When do the charges 1 and −1 bind the state (0,3,2)?

An electron in ℝ³ has H = −½Δ − 1/r_A + 1/r_B in atomic units, with A and B fixed R apart. In ξ = (r_A+r_B)/R and η = (r_B−r_A)/R, that state has axial angular momentum m = 2, no node in ξ and 3 nodes in η. We enclose the critical distance R* beyond which its energy E is negative.

Bounds are rounded outwards (lower ones down, upper ones up). Gaps and percentages come from the printed bounds, and the last table's shares are rounded down.

Far apart it is A's n = 6 parabolic state with n₁ = 0 and n₂ = 3, and E ≈ −1/72 + 1/R + 27/R², whose first two terms cancel at R = 72. By scaling, a level once bound stays so as R grows. At zero energy, 2r_Ar_B·H splits into X = −∂(ξ²−1)∂ + 4/(ξ²−1) and Y = −∂(1−η²)∂ + 4/(1−η²) − 2Rη. X is the hyperbolic plane's Laplacian, with the spectrum [¼, ∞). So there are infinitely many levels with 3 η nodes if Y's fourth eigenvalue β is under −¼, and none otherwise.
On series Σ (2l+1)uₗPₗ⁽²⁾(η) of associated Legendre functions, Y has the form Σ C(l+2,4)[(2l+1)(l²+l−2R)uₗ² + 2R(l+3)(uₗ−uₗ₊₁)²], C being a binomial. Dropping squares lowers every eigenvalue, setting coefficients to zero raises it, and the negative pivots of Gaussian elimination count a form's negative eigenvalues. Forms are shown rounded, but their pivots come from the exact ones.

Take R = 70, and drop the squares that reach l ≥ 15. Y + 0.25 leaves a tail ≥ 100 and this matrix:
l | diagonal | to l+1 | pivot
2 | 31.25 | −700 | 31.3
3 | 428.8 | −4200 | −15251
4 | 2734 | −14700 | 3890
5 | 11646 | −39200 | −43899
6 | 38448 | −88200 | 73452
7 | 106313 | −176400 | 403
8 | 257933 | −323400 | −7.69×10⁷
9 | 565868 | −554400 | 567227
10 | 1.146×10⁶ | −900900 | 604186
11 | 2.175×10⁶ | −1401400 | 831521
12 | 3.910×10⁶ | −2102100 | 1.55×10⁶
13 | 6.717×10⁶ | −3057600 | 3.86×10⁶
14 | 6765395 | – | 4.35×10⁶
With 3 negative pivots, β ≥ −0.25, so R* ≥ 70.

Take R = 73, and zero the coefficients with l ≥ 15. Y + 0.25 leaves this matrix:
l | diagonal | to l+1 | pivot
2 | 31.25 | −730 | 31.3
3 | 428.8 | −4380 | −16624
4 | 2734 | −15330 | 3888
5 | 11646 | −40880 | −48802
6 | 38448 | −91980 | 72691
7 | 106313 | −183960 | −10074
8 | 257933 | −337260 | 3.62×10⁶
9 | 565868 | −578160 | 534421
10 | 1.146×10⁶ | −939510 | 520570
11 | 2.175×10⁶ | −1461460 | 479251
12 | 3.910×10⁶ | −2192190 | −546515
13 | 6.717×10⁶ | −3188640 | 1.55×10⁷
14 | 11096995 | – | 1.04×10⁷
With 4 negative pivots, β < −0.25, so R* < 73.

With R tuned, longer cuts close in on R*:
Legendre terms | R* ≥ | R* < | gap/R* | time
5 | 36.1 | none | – | 5 ms
7 | 45.1 | none | – | 5 ms
9 | 61.9 | 86.5 | 34% | 6 ms
11 | 68.1 | 72.6 | 6.3% | 8 ms
13 | 71.47 | 71.61 | 0.20% | 7 ms
15 | 71.58519 | 71.58616 | 0.0014% | 10 ms
17 | 71.5860071 | 71.5860097 | 3.6×10⁻⁶% | 7 ms
The estimate 72 was 0.58% too large. Only the dipole moment matters, so for any pair ±q its critical value is between 181.9 and 182.0 debye, at 2.541746 debye to the atomic unit.

Past 71.6, separation at E < 0 encloses the energy:
R | E | share of −1/72, at least | large-R series
79 | [−0.000215, −0.000214] | 1.5% | 0.00310
93 | [−0.00150, −0.00149] | 10% | −1.45×10⁻⁵
110 | [−0.00321, −0.00320] | 23% | −0.00257
140 | [−0.00556, −0.00555] | 39% | −0.00537
210 | [−0.00853, −0.00852] | 61% | −0.00851
360 | [−0.0110, −0.0109] | 78% | −0.0109